Two electrons in an elliptic quantum dot

Two electrons in a trap with frequencies 1 and 3 have the relative Hamiltonian H = p² + ¼[x² + 9y²] + λ/r on ℝ², in oscillator units, with λ = 6. E₁ ≤ E₂ ≤ … are its triplet levels that are even in x and odd in y.

Bounds, including ρ, are rounded outwards (lower ones down, upper ones up). Gaps come from the printed numbers.

At λ = 0, the levels (i + ½) + 3(j + ½), with i even and j odd, begin with 5 at (0, 1), 7 at (2, 1), 9 at (4, 1), 11 at (0, 3), 11 at (6, 1) and 13 at (2, 3). The tangent 6/r ≥ 9/2.33 − 3r²/2.33³ takes 0.94867 off each squared trap frequency, leaving modes 0.2266 and 2.8375. So E₁ ≥ 8.232 from 3.8627 + 0.5 × 0.2266 + 1.5 × 2.8375 and E₂ ≥ 8.685 from 3.8627 + 2.5 × 0.2266 + 1.5 × 2.8375.

Trial functions are rᵏ sin lθ exp(−0.425r²), with θ the angle from the x axis and |l| ≤ k ≤ D. H sends rᵏ to (l² − k²)rᵏ⁻² + λrᵏ⁻¹ + (1.7k + 1.7)rᵏ + (1.5275 − 2 cos²θ)rᵏ⁺², and between l = 1, 3 and 5, cos²θ has diagonal 1/4, 1/2, 1/2 and couplings 1/4 and 1/4.

Levels rise with λ, and if Eₙ₊₁ ≥ ρ, a state with mean η < ρ and variance σ² proves Eₙ ≥ η − σ²/(ρ − η). So start from E₆ ≥ 13, and raise λ while the Ritz value of E₅ (D = 28) stays under that.
λ | Ritz values just below η | η − σ²/(ρ − η) | from here on
2.8 | 7.20, 8.57, 10.26, 12.09 | 12.9397 − (2.2×10⁻⁶)/(13 − 12.9397) | E₅ ≥ 12.939
4.8 | 8.36, 9.71, 11.18 | 12.8643 − (4.4×10⁻⁵)/(12.939 − 12.8643) | E₄ ≥ 12.863

At λ = 6, take ρ = 12.863. On the lowest three Ritz vectors, each negative eigenvalue μ of H − ρ against (H − ρ)² gives one of Lehmann's lower bounds ρ + 1/μ, from E₃ down. E₁'s gap is relative to its Coulomb shift 3.95.
D | functions | E₃ | E₂ | E₁ | σ² for E₁ | gap | time
4 | 6 | [9.78, 14.72] | [4.66, 12.05] | ≤ 9.621 | 2.2 | – | 7 ms
6 | 12 | [10.43, 13.17] | [8.82, 11.01] | ≤ 9.173 | 1.3 | – | 9 ms
8 | 20 | [10.67, 12.38] | [9.03, 10.60] | [4.33, 9.02] | 0.54 | 119% | 10 ms
12 | 42 | [11.01, 11.83] | [10.13, 10.38] | [8.939, 8.955] | 0.037 | 0.41% | 20 ms
16 | 72 | [11.647, 11.745] | [10.3453, 10.3519] | [8.95168, 8.95198] | 0.0011 | 0.0076% | 40 ms
24 | 156 | [11.73927, 11.73942] | [10.3512050, 10.3512090] | [8.951932683, 8.951932767] | 3.3×10⁻⁷ | 2.1×10⁻⁶% | 0.10 s
Neither 7 nor 8.685 could have served as Temple's ρ for E₁. E₁'s trial state has weights 0.3321, 0.4611, 0.1637, 0.0359, 0.0061, 0.0009, 0.0001 in l = 1, 3, 5, 7, 9, 11, 13, and under 0.0001 in each other l.